Is there a complete gap above band 1 of a square lattice with plane group p4?

An atom in the infinite continuum has H = −∇² + V with

V = (cos x + cos y) − 1.5 cos x cos y − 0.8 [cos(2x + y) + cos(x − 2y)].

Lengths are in units of a/2π and energies of (2πħ/a)²/2m, for a square of side a. Reciprocal vectors G = (h, j) have integer entries, and |G|² = h² + j². Bound Δ = min E₂(k) − max E₁(k), over the whole Brillouin zone of the primitive cell.

Bounds are rounded outwards (lower ones down, upper ones up), and squared distances are rounded up. Percentages and bounds on Δ come from the printed numbers, unless marked “before rounding” or “by slope”.

Term by term V ≥ −(1×2 + 1.5×1 + 0.8×2) = −5.1, and subdividing the cell proves V ≥ v = −2.46. Treated as separate oscillators (uncertified), the wells give no gap above band 1, to the digits shown.

well at (in units of π) | per primitive cell | V | curvatures κ | quanta √(2κ) | lowest level
(0.86, 0.62) | 4 | −2.45 | 2.25, 3.41 | 2.12, 2.61 | −0.09
(0, 0) | 1 | −1.10 | 4.50, 4.50 | 3.00, 3.00 | 1.90

Symmetry and time reversal leave 1/4 of the zone, a triangle with corners Γ = (0, 0), M = (1/2, 1/2) and M′ = (1/2, −1/2), where |k|² ≤ 1/2. Plane waves up to a cutoff give upper bounds. On the rest H(k) ≥ d(G) = (|G| − |k|max)² − 2.46. If every d exceeds 0.2, subtracting Σ V|G⟩⟨G|V/(d − 0.2) over them (Schur) gives a lower matrix, whose levels below 0.2 are lower bounds at every k. Where a coarse search puts the edges, the two matrices give:

G² up to | waves | least d | E₁ at M | E₂ at X = (1/2, 0)
2 | 9 | (√4 − 0.707)² − 2.46 ≈ −0.8 | ≤ −1.04, no lower bound | ≤ 0.35, no lower bound
5 | 21 | (√8 − 0.707)² − 2.46 ≈ 2.0 | [−1.223, −1.176] | [−0.121, −0.034]
13 | 45 | (√16 − 0.707)² − 2.46 ≈ 8.4 | [−1.1912, −1.1896] | [−0.0592, −0.0564]
29 | 97 | (√32 − 0.707)² − 2.46 ≈ 22.0 | [−1.19062, −1.19061] | [−0.05828, −0.05827]

With 97 waves, the symmetry points and corners show that Δ ≤ −0.05 + 1.2 = 1.15:

k | levels for V = 0 | E₁ | E₂
Γ | 0, 1 (×4) | [−1.22, −1.21] | [0.05, 0.06]
X = (1/2, 0) | 1/4 (×2) | [−1.21, −1.20] | [−0.06, −0.05]
M | 1/2 (×4) | [−1.20, −1.19] | [−0.04, −0.03]

In between, use that H(k) − |k|² is affine in k. Cut the domain into six cells and freeze the lowest state of each centre. Its energy is at least E₁ and convex in k, so the corners prove E₁ ≤ −1.12:

corners | top Ritz value there
Γ, (1/4, 1/4), (1/2, 0) | −1.14, −1.17, −1.12
Γ, (1/2, 0), (1/4, −1/4) | −1.14, −1.12, −1.17
(1/4, −1/4), (1/2, −1/4), M′ | −1.16, −1.18, −1.15
(1/4, −1/4), (1/2, 0), (1/2, −1/4) | −1.16, −1.16, −1.18
(1/4, 1/4), (1/2, 1/4), (1/2, 0) | −1.16, −1.18, −1.16
(1/4, 1/4), M, (1/2, 1/4) | −1.16, −1.15, −1.18

For E₂, cut the domain afresh, and in each cell add to the lower matrix a large multiple of the projector on the centre's lowest state. That has rank one, so the least eigenvalue μ is still at most E₂. For any point c, μ − |k − c|² is concave in k, so its least value at the corners bounds the whole cell. With rounded entries this gives E₂ ≥ −0.15:

corners | μ there | c | squared distance to c | least difference
Γ, (1/4, 1/4), (1/2, 0) | −0.01, −0.03, −0.13 | (0.37, 0) | 0.14, 0.08, 0.02 | −0.15
Γ, (1/2, 0), (1/4, −1/4) | −0.01, −0.13, −0.03 | (0.37, 0) | 0.14, 0.02, 0.08 | −0.15
(1/4, −1/4), (1/2, −1/4), M′ | −0.04, −0.06, −0.07 | (0.42, −0.4) | 0.06, 0.03, 0.02 | −0.10
(1/4, −1/4), (1/2, 0), (1/2, −1/4) | −0.03, −0.07, −0.06 | (0.44, −0.1) | 0.06, 0.02, 0.03 | −0.09
(1/4, 1/4), (1/2, 1/4), (1/2, 0) | −0.03, −0.06, −0.07 | (0.44, 0.1) | 0.06, 0.03, 0.02 | −0.09
(1/4, 1/4), M, (1/2, 1/4) | −0.04, −0.07, −0.06 | (0.42, 0.4) | 0.06, 0.02, 0.03 | −0.10

Conversely, E₁ ≥ −1.190620 at M′ and E₂ ≤ −0.058274 at X = (1/2, 0), so Δ ≤ 1.132346. The slack is the distance to that, as a share of its size. Now bisect the worst cell repeatedly, each half keeping its parent's bound if that is better. Here the corner values and distances aren't rounded. For comparison, the last column uses only that √(E + 2.46) has slope at most 1 in k, with at least as many cells.

cells | max E₁ ≤ | min E₂ ≥ | Δ ≥ | slack | time | Δ ≥, by slope
1 + 1 | −0.92 | −0.51 | 0.41 | 64% | 9 ms | −1.66
6 + 6 | −1.12 | −0.15 | 0.97 | 14% | 71 ms | −0.22
24 + 24 | −1.181 | −0.065 | 1.116 | 1.4% | 0.3 s | 0.46
100 + 100 | −1.190522 | −0.058277 | 1.132245 | 0.0089% | 1.1 s | 0.82

So 1.132245 ≤ Δ ≤ 1.132346, and the gap is complete. Before rounding, the cutoff's uncertainty in the two levels behind the upper bound makes up 3.8% of this interval. Discarding the cells whose bounds rule them out puts the maximum within 0.07 of M′ and the minimum within 0.0079 of X = (1/2, 0), up to symmetry, so the gap is indirect.

The same proof at other depths gives:

V scaled by | max E₁ | min E₂ | Δ
0.25 | [0.12, 0.13] | [0.33, 0.34] | [0.20, 0.22]
0.5 | [−0.29, −0.28] | [0.33, 0.34] | [0.61, 0.63]
0.75 | [−0.74, −0.72] | [0.19, 0.20] | [0.91, 0.94]
1 | [−1.190620, −1.190522] | [−0.058277, −0.058274] | [1.132245, 1.132346]